An infinite buckled honeycomb sheet of HgS, with a cell of 7.6 bohr and model ions

The sheet has two axes of 7.6 bohr at 120°, and each cell holds Hg at (1/3, 2/3, 0.7) and S at (2/3, 1/3, −0.7), given as two fractions of those axes and a height z in bohr. The atoms are clamped model ions, with Z = 2, r_c = 1 for Hg, and Z = 6, r_c = 0.8 for S. They repel as point charges, and attract an electron by −Z[erf(2r/r_c + 2) + erf(2r/r_c − 2)]/2r. Electrons, N = 8 per cell, move in all of three-dimensional space with kinetic energy p²/2 and repulsion 1/r (atomic units). Bound the ground-state energy per cell, e, in the limit of large periodic supercells. Then do the same for a second geometry (checkerboard sheet), with N = 8. That sheet has two perpendicular axes of 6.7 bohr, and each cell holds Hg at (0, 0, 0) and S at (1/2, 1/2, 0), given as two fractions of those axes and a height z in bohr.

Bounds are rounded outwards (lower ones down, upper ones up). Gaps, percentages and bounds on energy differences come from the printed numbers.

From below. Replace the repulsion by erf(r/s)/r with s = 1.6, which is smaller and has a positive Fourier transform. Its energy then lies above its tangent at any reference charge (Onsager). Neutralize each ion by Gaussian clouds ∝ exp(−r²/w²), with the charges Hg 2 (w = 2.6); S 6 (w = 1.6). The electrons become independent, and a cloud of charge q adds q erf(r/√(w² + s²))/r to its ion's potential, which makes it short-ranged:

r | 0.5 | 1 | 2 | 3 | 4
Hg | 0.42 | −0.29 | −0.35 | −0.11 | −0.032
S | 1.2 | −1.8 | −0.63 | −0.12 | −0.019

The constants per cell are −N/(s√π) = −2.821 for the electrons' self-energy, −7.892 for the clouds', and 0.473 from the leftover repulsions Σqq′ erfc(d/√(w² + w′² + s²))/d between sites at distance d. They come from these pairs, at unrounded d:

pair | d | number per cell | energy
Hg–S | 4.606 | 3 | 0.459
Hg–Hg | 7.600 | 3 | 0.012
S–S | 7.600 | 3 | 0.001
Hg–S | 8.887 | 3 | 0.001
others | – | – | 1×10⁻⁵

Neumann walls can only lower the levels, so cut space at a centred slab of thickness 13. Outside it the potential exceeds −0.0026, so nothing there lies below the Fermi level, −0.169. Each screened ion's potential is negative from the walls on, so adding its mirror images lowers the potential inside and makes it periodic. Those bands are certified with 1992 cosine and plane waves, where a Schur complement for the others costs 0.0059, and on 81 k-points, where concavity in k costs 0.015. With both allowances they sum to at least −2.623, and the occupied ones, with all but the farthest waves' part of that complement, are:

band | near k = 0 | sampled range | electrons | energy
1 | −0.680 | −0.680 to −0.669 | 2 | −1.346
2 | −0.203 | −0.272 to −0.203 | 2 | −0.504
3 | −0.177 | −0.230 to −0.177 | 2 | −0.402
4 | −0.177 | −0.186 to −0.169 | 2 | −0.355
The energies total −2.607. Concavity, the farthest waves and rounding take off another 0.016.

From above. Take Bloch orbitals that vanish on the walls (1871 waves, periodic parts frozen around each of 25 k-points). Confining the electric field to the slab can only raise its energy (Thomson), which bounds the electrostatics by an Ewald sum over mirror images, whose cores only repel. The freezing damps exchange at separation r by no more than a factor 1 − (r/18)², and what lies beyond is negative and dropped.

trial state | kinetic | ions and Hartree ≤ | exchange ≤ | e ≤ | time
unpolarized | 3.644 | −11.954 | −2.251 | −10.56 | 10 s

The lower bound depends on the clouds as follows, each with its own s. The sums list the three constants in the order above, and gaps are relative to the trial state's exchange energy.

clouds | s | constants + bands | e ≥ | gap to −10.56, over 2.251 | time
points (w = 0) | 2.3 | −1.962 − 9.812 + 0.036 − 2.346 | −14.09 | 157% | 12 s
Hg 2 (w = 2.6); S 6 (w = 1.6) | 1.6 | −2.821 − 7.892 + 0.473 − 2.623 | −12.87 | 103% | 13 s

At fixed clouds, s trades two losses, measured here in the best trial state: the dropped repulsion erfc(r/s)/r, mirror images included, and the energy of the density's fluctuations about its mean.

s | dropped repulsion | fluctuations | constants + bands | e ≥
0.72 | 0.207 | 4.19 | −6.269 − 9.156 + 0.303 − 0.562 | −15.69
1.1 | 0.484 | 2.21 | −4.103 − 8.661 + 0.358 − 1.037 | −13.45
1.6 | 1.00 | 1.16 | −2.821 − 7.892 + 0.473 − 2.623 | −12.87
2 | 1.51 | 0.768 | −2.257 − 7.265 + 0.605 − 4.261 | −13.18
2.4 | 2.07 | 0.539 | −1.881 − 6.672 + 0.774 − 5.980 | −13.76

The walls can also be moved in. The spreads are the electrons' uncertified rms z.

slab | potential outside ≥ | e ≥ (Neumann) | spread | e ≤ (Dirichlet) | spread
8 | −0.085 | −12.94 | 1.46 | −10.45 | 1.36
11 | −0.012 | −12.87 | 1.43 | −10.55 | 1.47
13 | −0.0026 | −12.87 | 1.42 | −10.56 | 1.50

So −12.87 ≤ e ≤ −10.56, a gap of 0.289 per electron. Per cell it is 103% of the trial exchange energy and 22% of the upper bound's size. Narrowing the slab to 8 costs 0.07 below and 0.11 above. At s = 1.6 the two losses make up 43.3% and 50.2% of the gap, and the band sum's allowances 0.9%, which leaves 5.6% for the rest.

The second sheet. With s = 1.5 and the clouds Hg 2 (w = 2.7); S 6 (w = 1.6), the pair terms include 0.548 from 4 Hg–S at 4.738, 0.025 from 2 Hg–Hg at 6.700 and 0.005 from 2 S–S at 6.700. In a slab of 12, the floor outside is −0.0022 and the bands fill to −0.115:

band | parity | near k = 0 | sampled range | electrons | energy
1 | even in z | −0.646 | −0.646 to −0.617 | 2 | −1.263
2 | even in z | −0.164 | −0.286 to −0.164 | 2 | −0.494
3 | even in z | −0.150 | −0.236 to −0.130 | 2 | −0.343
4 | odd in z | −0.169 | −0.169 to −0.115 | 2 | −0.282
The energies total −2.382. Concavity, the farthest waves and rounding take off another 0.027.

trial state | kinetic | ions and Hartree ≤ | exchange ≤ | e ≤ | time
unpolarized | 3.732 | −11.995 | −2.269 | −10.53 | 12 s

clouds | s | constants + bands | e ≥ | gap to −10.53, over 2.269 | time
points (w = 0) | 2.2 | −2.052 − 10.258 + 0.024 − 1.831 | −14.12 | 158% | 3 s
Hg 2 (w = 2.7); S 6 (w = 1.6) | 1.5 | −3.009 − 8.032 + 0.579 − 2.409 | −12.88 | 104% | 3 s

s | dropped repulsion | fluctuations | constants + bands | e ≥
0.68 | 0.191 | 4.53 | −6.638 − 9.178 + 0.393 − 0.597 | −16.02
1 | 0.416 | 2.56 | −4.514 − 8.782 + 0.447 − 0.982 | −13.84
1.5 | 0.930 | 1.30 | −3.009 − 8.032 + 0.579 − 2.409 | −12.88
1.9 | 1.46 | 0.846 | −2.376 − 7.403 + 0.735 − 4.051 | −13.10
2.2 | 1.90 | 0.641 | −2.052 − 6.948 + 0.885 − 5.384 | −13.50

slab | potential outside ≥ | e ≥ (Neumann) | spread | e ≤ (Dirichlet) | spread
7 | −0.11 | −12.99 | 1.35 | −10.36 | 1.18
10 | −0.011 | −12.88 | 1.35 | −10.51 | 1.32
12 | −0.0022 | −12.88 | 1.33 | −10.53 | 1.35

So −12.88 ≤ e ≤ −10.53, a gap of 0.294 per electron. Per formula unit, the second energy minus the first lies between −2.32 and 2.34, though the upper bounds alone differ by 0.03.